A one-dimensional cluster A₂BC with contact forces

The real line holds two bosons A of mass 1, one particle B of mass 4 and one particle C of mass 1. H = Σpᵢ²/2mᵢ + Σgᵢⱼδ(xᵢ − xⱼ) over six pairs (ħ = 1), where g(AA) = −1, g(AB) = −1, g(AC) = −1 and g(BC) = 1. Is A₂BC stable, and where is the bottom E of its spectrum?

Decimal bounds, including those on the margin of stability, are rounded outwards (lower ones down, upper ones up). Percentages come from the printed bounds.

A pair of reduced mass μ has the cusp exp(−κ|x|), with κ = −μg: κ(AA) = 1 × 1/2 = 1/2, κ(AB) = 1 × 4/5 = 4/5, κ(AC) = 1 × 1/2 = 1/2 and κ(BC) = −1 × 4/5 = −4/5. So A₂ is bound at −½ × 1/2 × 1 = −1/4, AB is bound at −½ × 4/5 × 1 = −2/5 and AC is bound at −½ × 1/2 × 1 = −1/4.

Hall–Post: the internal kinetic energy is the sum of the pairs' relative ones with weights (mᵢ + mⱼ)/7, and each weight divides that pair's energy. Dropping the BC repulsion leaves E ≥ −(1/4)/(2/7) − 2 × (2/5)/(5/7) − 2 × (1/4)/(2/7) = −749/200 = −3.7450.

Barta: E is at least the least Hψ/ψ of any positive ψ. The product ψ of the six cusps cancels every δ, and decays in each gap at the rate a = Σκ of the pairs spanning it. With vᵢ = −∂ᵢ ln ψ/mᵢ, the six orderings up to reflection have
ordering | a | v | Hψ/ψ = −Σ½mv² | probability
AABC | 9/5, 13/5, 1/5 | −9/5, −4/5, 3/5, 1/5 | −81/50 − 8/25 − 18/25 − 1/50 = −67/25 | 36/383
AACB | 9/5, 13/5, 4/5 | −9/5, −4/5, 9/5, 1/5 | −81/50 − 8/25 − 81/50 − 2/25 = −91/25 | 9/383
ABAC | 9/5, 1, 1/5 | −9/5, 1/5, 4/5, 1/5 | −81/50 − 2/25 − 8/25 − 1/50 = −51/25 | 468/1915
ABCA | 9/5, 1, 9/5 | −9/5, 1/5, −4/5, 9/5 | −81/50 − 2/25 − 8/25 − 81/50 = −91/25 | 52/1915
ACAB | 9/5, 1, 4/5 | −9/5, 4/5, 1/5, 1/5 | −81/50 − 8/25 − 1/50 − 2/25 = −51/25 | 117/1915
BAAC | 4/5, 1, 1/5 | −1/5, −1/5, 4/5, 1/5 | −2/25 − 1/50 − 8/25 − 1/50 = −11/25 | 1053/1915
The least value, in AACB and ABCA, proves E ≥ −91/25 = −3.6400. The probabilities go as 1/Πa, and averaging gives E ≤ −12461/9575 ≤ −1.3014.

The v need not be a gradient. Squaring ∂ᵢ + mᵢvᵢ proves E ≥ −max Σ½mv² whenever the separation speeds of two neighbours, before and after their exchange, add up to at least −2g: 2 for AA, 2 for AB, 2 for AC and −2 for BC. The optimum rounds to this, with v reversed and negated in mirror images.
ordering | v | Σ½mv²
AABC | −1.58, −0.58, 0.53, 0.03 | 1.97865
AACB | −1.27, −0.27, 1.51, 0.01 | 1.98315
ABAC | −1.56, −0.05, 0.84, 0.9 | 1.9796
ABCA | −1.34, 0.23, −0.77, 1.17 | 1.9845
ACAB | −1.75, −0.18, 0.04, 0.47 | 1.99005
BAAC | −0.56, −0.07, 0.93, 1.36 | 1.9869
In ABAC, for instance, AB has 1.51 + 0.49 = 2 with BAAC, BA has 0.89 + 1.11 = 2 with AABC and AC has 0.06 + 1.94 = 2 with ABCA. Hence E ≥ −1.99005.

For an upper bound, let the rate in a gap depend freely on the two groups that it separates: a = 1.6 for A–ABC, 1.5 for B–A₂C, 0.72 for C–A₂B, 2.4 for A₂–BC and 1.5 for AB–AC.
ordering | probability | v | Σ½mv² | contacts Σga
AABC | 0.1594 | −1.6, −0.8, 0.42, 0.72 | 2.212 | −1.6 − 2.4 + 0.72 = −3.28
AACB | 0.0765 | −1.6, −0.8, 0.9, 0.375 | 2.286 | −1.6 − 2.4 + 1.5 = −2.5
ABAC | 0.2550 | −1.6, 0.025, 0.78, 0.72 | 1.845 | −1.6 − 1.5 − 0.72 = −3.82
ABCA | 0.1147 | −1.6, 0.025, −0.1, 1.6 | 2.566 | −1.6 + 1.5 − 1.6 = −1.7
ACAB | 0.1224 | −1.6, 0.1, 0, 0.375 | 1.566 | −1.6 − 1.5 − 1.5 = −4.6
BAAC | 0.2720 | −0.375, 0, 0.78, 0.72 | 0.8447 | −1.5 − 1.5 − 0.72 = −3.72
The unrounded entries give E ≤ −1.7442, and sums of 3, 8 and 24 such functions, with identical particles told apart and then symmetrized, give −1.7908, −1.8070 and −1.8127 (1.1 s).

Against E ≤ −1.8127, relative gaps are 107% for Hall–Post, 101% for Barta and 9.4% for the unrounded v, whose bound is −1.9832 (50 ms). Dropping the BC repulsion lowers that to −2.344. Uncertified, the optimum's multipliers (and the trial state) give probability 0.222 (0.261) to ABAC, 0.155 (0.230) to BAAC and 0.179 (0.178) to AABC, the trial state's three likeliest orderings, while ⟨δ⟩ is 0.83 (0.82) for AA, 0.96 (0.98) for AB, 0.65 (0.59) for AC and 0.08 (0.33) for BC.

The same bound on the fragments gives thresholds of at least −1.4035 for C + A₂B, −1 for B + A₂C, −13/20 for AB + AC, at least −0.6348 for A + ABC and −1/4 for A₂ + BC. So A₂BC is stable, by at least 0.4092, or about 23% of |E|.